Ising model on the tetragonal hyperhoneycomb net, with J₁, J₁′, J₂, Y and h

The infinite tetragonal hyperhoneycomb net has sites (0,1,−1), (0,0,0), (0,0,2), (1,0,3), repeated with periods (2,0,0), (0,2,0) and (1,1,6), with metric R² = 3x² + 3y² + z². Each site has a spin σ = ±1, and H = Σ J σᵢσⱼ + Σ Y σᵢσⱼσₖσₗ − Σ h σᵢ, counting each pair once, with couplings labelled by symmetry class. Y acts on every image of the centred triangle (0,−1,−1), (0,1,−1), (0,0,0), (0,0,2) (1 per site).

class | R² | example | pairs per site
1 | 4 | (0,1,−1) to (0,0,0), Δz = ±1 | 1
1′ | 4 | (0,0,0) to (0,0,2), Δz = ±2 | 1/2
2 | 12 | (0,0,0) to (1,0,3), Δz = ±3 | 2

Bound the ground-state energy per site, E₀, for (J₁, J₁′, J₂, Y, h) = (5, 4, 2, 2, 19), (3, −3, 1, 1, 9) and (4, 3, 3, 1, 15).

With spatial averages M = ⟨σ⟩, C = ⟨σᵢσⱼ⟩ and U = ⟨σᵢσⱼσₖσₗ⟩, the energy per site is E = J₁C₁ + (1/2)J₁′C₁′ + 2J₂C₂ + YU − hM. An inequality that holds in every state of a small cluster can be averaged over all the cluster's symmetry images. That makes it a linear constraint on these moments in any configuration, periodic or not. Below, a, b, c, … are the values on a cluster's sites, in order, and brackets give the classes of their pairs. Each step adds a constraint that the last optimum violates, and minimizes E again. The steps were picked from a wider search, with the final certificate known.

For (5, 4, 2, 2, 19), E = −19M + 5C₁ + 2C₁′ + 4C₂ + 2U. Term by term, E ≥ −32 at the moments (M, C₁, C₁′, C₂, U) = (1, −1, −1, −1, −1).
On the pair a (0,1,−1), b (0,0,0) [in class 1], L₁ = ⟨(1−a)(1−b)⟩ = 1 − 2M + C₁ ≥ 0. It was −2 at the last optimum; now linear programming gives E ≥ −22 at (1, 1, −1, −1, −1).
On (0,0,0), (1,0,3) [in class 2], L₂ = ⟨(1−a)(1−b)⟩ = 1 − 2M + C₂ ≥ 0. It was −2; now E ≥ −14 at (1, 1, −1, 1, −1).
On (0,0,0), (0,0,2) [in class 1′], L₃ = ⟨(1−a)(1−b)⟩ = 1 − 2M + C₁′ ≥ 0. It was −2; now E ≥ −13 at (0, −1, −1, −1, −1).
On the triangle a (0,1,−1), b (0,0,0), c (0,0,2) [ab in class 1; bc in 1′; ac in 2], ⟨(a+b+c)²⟩ = 3 + 2C₁ + 2C₁′ + 2C₂ ≥ 1, as the sum is odd, so L₄ = 1 + C₁ + C₁′ + C₂ ≥ 0. It was −2; now E ≥ −12 at (1/3, −1/3, −1/3, −1/3, −1).
On the centred triangle a (0,−1,−1), b (0,1,−1), c (0,0,0), d (0,0,2), add these lines, whose means follow the arrows:
  ac + bc → 2C₁
  ad + bd → 2C₂
  2abcd → 2U
Over 2⁴ states the least sum is −2, so L₅ = 1 + C₁ + C₂ + U ≥ 0. It was −2/3; now E ≥ −23/2 at (1/2, 0, 0, 0, −1).
The certificate is E + 23/2 = (17/4)L₁ + (13/4)L₂ + 2L₃ + (3/4)L₅ + (5/4)(1 + U), in which no term is negative. From above, a search of periodic cells suggests σ = −1 only where 3x − 3y + 2z ≡ 1, 3 mod 12 (8-site cell). Per cell 4 of 8, 2 of 4 and 8 of 16 pairs are antiparallel, which matches the optimum, so E₀ = −23/2.
Relative to the ordering energy (a uniformly random configuration’s energy minus this one’s), 23/2, the gap went 178%, 91%, 22%, 13%, 4.3%, 0, and dropping one constraint reopens it to 74% (L₁), 57% (L₂), 22% (L₃) or 4.3% (L₅). For general couplings the multipliers are (2J₁ − J₁′ − 4J₂ + h)/4 on L₁, (4J₂ + h − 2J₁ − J₁′)/4 on L₂, J₁′/2 on L₃, (2J₁ + J₁′ + 4J₂ − h)/4 on L₅ and (4Y + h − 2J₁ − J₁′ − 4J₂)/4 on (1 + U). Varying J₁′ alone, the proof holds for 1 ≤ J₁′ ≤ 9. Above 9 the structure is beaten by σ = −1 only where z ≡ 0, 5 mod 9 (12-site cell), with moments (1/3, −1/3, −1/3, −1/3, −1/3).

For (3, −3, 1, 1, 9), E = −9M + 3C₁ − (3/2)C₁′ + 2C₂ + U. With L₁ to L₅, E ≥ −7 at (1/2, 0, 1, 0, −1).
On the sites of L₅, add:
  2d − 2(a + b + c) → −4M
  ac + bc → 2C₁
  −2cd → −2C₁′
  −(ad + bd) → −2C₂
  2abcd → 2U
Over 2⁴ states the least sum is −4, so L₆ = 2 − 2M + C₁ − C₁′ − C₂ + U ≥ 0. It was −1; now E ≥ −13/2 at (1/3, −1/3, 1, −1/3, −1/3).
The certificate is E + 13/2 = 2L₁ + 2L₂ + (1/2)L₅ + (1/2)L₆ + (1 − C₁′). Take σ = −1 only where x − y ≡ 0 mod 3 (12-site cell). Per cell 8 of 12, 0 of 6 and 16 of 24 pairs are antiparallel, which matches the optimum, so E₀ = −13/2.
Relative to the ordering energy, 13/2, the gap went 7.7%, 0, and dropping one constraint reopens it to 23% (L₁), 62% (L₂), 15% (L₅) or 7.7% (L₆). As C₁ = −1/3 + L₁ − (2/3)L₂ + (1/3)L₅ − (1/3)L₆ + (1/3)(1 − C₁′), any configuration within ε of E₀ has −1/3 − (2/3)ε ≤ C₁ ≤ −1/3 + (2/3)ε.

For (4, 3, 3, 1, 15), E = −15M + 4C₁ + (3/2)C₁′ + 6C₂ + U. With L₁ to L₆, E ≥ −55/6 at (1/3, −1/3, −1/3, −1/3, −1/3).
The certificate is E + 55/6 = (7/3)L₁ + (13/3)L₂ + (5/6)L₃ + (2/3)L₄ + L₅. Take σ = −1 only where z ≡ 0, 5 mod 9 (12-site cell). Per cell 8 of 12, 4 of 6 and 16 of 24 pairs are antiparallel, which matches the optimum, so E₀ = −55/6.
Relative to the ordering energy, 55/6, dropping one constraint reopens the gap to 25% (L₁), 80% (L₂), 9.1% (L₃), 15% (L₄) or 7.3% (L₅). The simpler choice of σ = −1 only where 3x − 3y + 2z ≡ 1, 3 mod 12 (8-site cell) has moments (1/2, 0, 0, 0, −1), so the certificate's nonzero term is L₄ = 1, and it lies (2/3)·1 = 2/3 above the lower bound.

The searches whose results were kept took 0.7 s.